The 4sσ level of BHe⁶⁺ at R = 4 bohr

An electron in ℝ³ has H = −½Δ − 5/r_A − 2/r_B in atomic units, with A and B fixed 4 apart. In ξ = (r_A+r_B)/4 and η = (r_B−r_A)/4, 4sσ has axial angular momentum m = 0, 3 nodes in ξ and no node in η. We enclose the 4sσ eigenvalue E.

Bounds are rounded outwards (lower ones down, upper ones up). Gaps and percentages come from the printed numbers, unless stated otherwise.

At R = 0 the level is the 4s state of charge 7, at −49/32. At large R, 4sσ becomes A's n = 4 parabolic state with n₁ = 3, n₂ = 0, at −25/32.

With E = −(1/8)p², 2r_Ar_B(H−E) splits into
X = −∂(ξ²−1)∂ + p²(ξ²−1) − 28ξ on ξ > 1 and Y = −∂(1−η²)∂ + p²(1−η²) − 12η on |η| < 1.
Let α be X's fourth eigenvalue, and β Y's lowest. Both grow with p, and they cancel at the p of 4sσ. So any p and λ with α ≥ λ ≥ −β prove E ≥ −(1/8)p², and the reverse inequalities prove the reverse.

For a lower bound take p = 2.91 and λ = 5.4, and put ν = 28/2p = 1400/291 and x = 5.82(ξ−1). Expand in Laguerre functions, f = e^(−x/2) Σ cₖLₖ(x). X is the diagonal 11.64(k+1/2) − ν(ν−1) − 28, plus D†D with D = x d/dx + x/2 − 1109/291. D†D is a sum of squares that link neighbouring k. Dropping the squares that reach k ≥ 5 can only lower X − 5.4. It leaves a diagonal tail ≥ 12.2 and this form, exact in the proof and rounded here:
−45.91c₀² − 34.27c₁² − 22.63c₂² − 10.99c₃² + 0.6453c₄² + (3.811c₀ + c₁)² + (2.811c₁ + 2c₂)² + (1.811c₂ + 3c₃)² + (0.8110c₃ + 4c₄)².
Gaussian elimination, here and below on the exact form, gives the pivots −31.4 (c₀), −24.9 (c₁), −14.1 (c₂), 0.759 (c₃), 2.77 (c₄). Each negative one counts an eigenvalue under λ, and with 3 negative pivots, α ≥ 5.4.

On series Σ (2l+1)uₗPₗ(η) of Legendre polynomials, Y + 5.4 has the form Σ [(2l+1)(l²+l−6.6)uₗ² + 12(l+1)(uₗ−uₗ₊₁)² + 8.4681(l+1)(l+2)(uₗ−uₗ₊₂)²/(2l+3)]. Dropping the squares that reach l ≥ 6 leaves a tail ≥ 35.4 and this symmetric 6×6 band matrix:
l | diagonal | to l+1 | to l+2 | pivot
0 | 11.05 | −12 | −5.645 | 11.0
1 | 32.36 | −24 | −10.16 | 19.3
2 | 77.16 | −36 | −14.52 | 27.3
3 | 150.8 | −48 | −18.82 | 46.9
4 | 243.1 | −60 | – | 114
5 | 336.2 | – | – | 257
With no negative pivot, β ≥ −5.4 and E ≥ −(1/8)(2.91)² ≥ −1.059.

For an upper bound keep every square, but set the coefficients with k ≥ 5 or l ≥ 6 to zero, which can only raise α and β. At p = 2.89, λ = 5.1 and ν = 1400/289, X − 5.1 gives
−45.94c₀² − 34.38c₁² − 22.82c₂² − 11.26c₃² + 0.2971c₄² + (3.844c₀ + c₁)² + (2.844c₁ + 2c₂)² + (1.844c₂ + 3c₃)² + (0.8443c₃ + 4c₄)² + (−0.1557c₄)²,
with pivots −31.2 (c₀), −24.8 (c₁), −14.1 (c₂), 0.618 (c₃), −2.12 (c₄), so α < 5.1. Y + 5.1 gives Σ [(2l+1)(l²+l−6.9)uₗ² + 12(l+1)(uₗ−uₗ₊₁)² + 8.3521(l+1)(l+2)(uₗ−uₗ₊₂)²/(2l+3)], which is about −22 at (u₀, u₁, u₂, u₃, u₄, u₅) = (12, 9, 5, 2, 1, 0). So β < −5.1 and E < −1.044.

Keeping N Laguerre and L Legendre terms, and tuning p, gives these bounds on E. The spreads are the distances between the two bounds on α, and on β, at the true p.
N | L | α spread | β spread | lower | upper | gap/(−E) | time
0 | 0 | – | – | −1.66 | none | – | 7 ms
5 | 2 | 0.001 | 9 | −1.23 | −0.95 | 27% | 8 ms
5 | 4 | 0.001 | 1 | −1.086 | −1.044 | 4.0% | 8 ms
5 | 6 | 0.001 | 0.03 | −1.05082 | −1.04994 | 0.084% | 7 ms
5 | 8 | 0.001 | 0.0001 | −1.050046 | −1.050013 | 0.0031% | 8 ms
6 | 10 | 2×10⁻⁵ | 2×10⁻⁷ | −1.05003289 | −1.05003220 | 6.6×10⁻⁵% | 8 ms
8 | 10 | 7×10⁻⁸ | 2×10⁻⁷ | −1.0500325978 | −1.0500325891 | 8.3×10⁻⁷% | 8 ms
The first row, with no squares, solves 14p + 14/p − 196/p² = 40. With long cuts but one whole group of squares omitted, the bound is −1.37 without D†D (30% too low), −1.126 without p²(1−η²) (7.2% too low) and −1.118 without 12(1−η) (6.5% too low).

Uncertified, the eigenfunctions of X and Y for 4sσ have ⟨ξ⟩ = 2.046, ⟨ξ²⟩ = 5.086, ⟨η⟩ = 0.856 and ⟨η²⟩ = 0.752. So ⟨1/r_A⟩ = (1/2)(2.046 + 0.856)/(5.086 − 0.752) = 0.335, ⟨1/r_B⟩ = (1/2)(2.046 − 0.856)/(5.086 − 0.752) = 0.137. Their unrounded values give ⟨−½Δ⟩ = 0.899 and, by the virial theorem, dE/dR = 0.038.

Going through the united atom's n = 4 shell, cuts that reach a gap of 0.01% before rounding give:
level | ξ, η nodes | p | N | L | E
4sσ | 3, 0 | 2.9 | 5 | 7 | [−1.0502, −1.0500]
4pσ | 2, 1 | 3.0 | 5 | 9 | [−1.1406, −1.1404]
4pπ | 2, 0 | 2.9 | 5 | 7 | [−1.0868, −1.0866]
4dσ | 1, 2 | 3.4 | 4 | 9 | [−1.4706, −1.4704]
4dπ | 1, 1 | 3.1 | 4 | 8 | [−1.2226, −1.2224]
4dδ | 1, 0 | 3.0 | 4 | 7 | [−1.1360, −1.1359]
4fσ | 0, 3 | 4.1 | 3 | 10 | [−2.1506, −2.1503]
4fπ | 0, 2 | 3.6 | 3 | 9 | [−1.5968, −1.5966]
4fδ | 0, 1 | 3.2 | 3 | 8 | [−1.3154, −1.3153]
4fφ | 0, 0 | 3.1 | 3 | 6 | [−1.1974, −1.1972]
This proves 4fσ < 4fπ < 4dσ < 4fδ < 4dπ < 4fφ < 4pσ < 4dδ < 4pπ < 4sσ.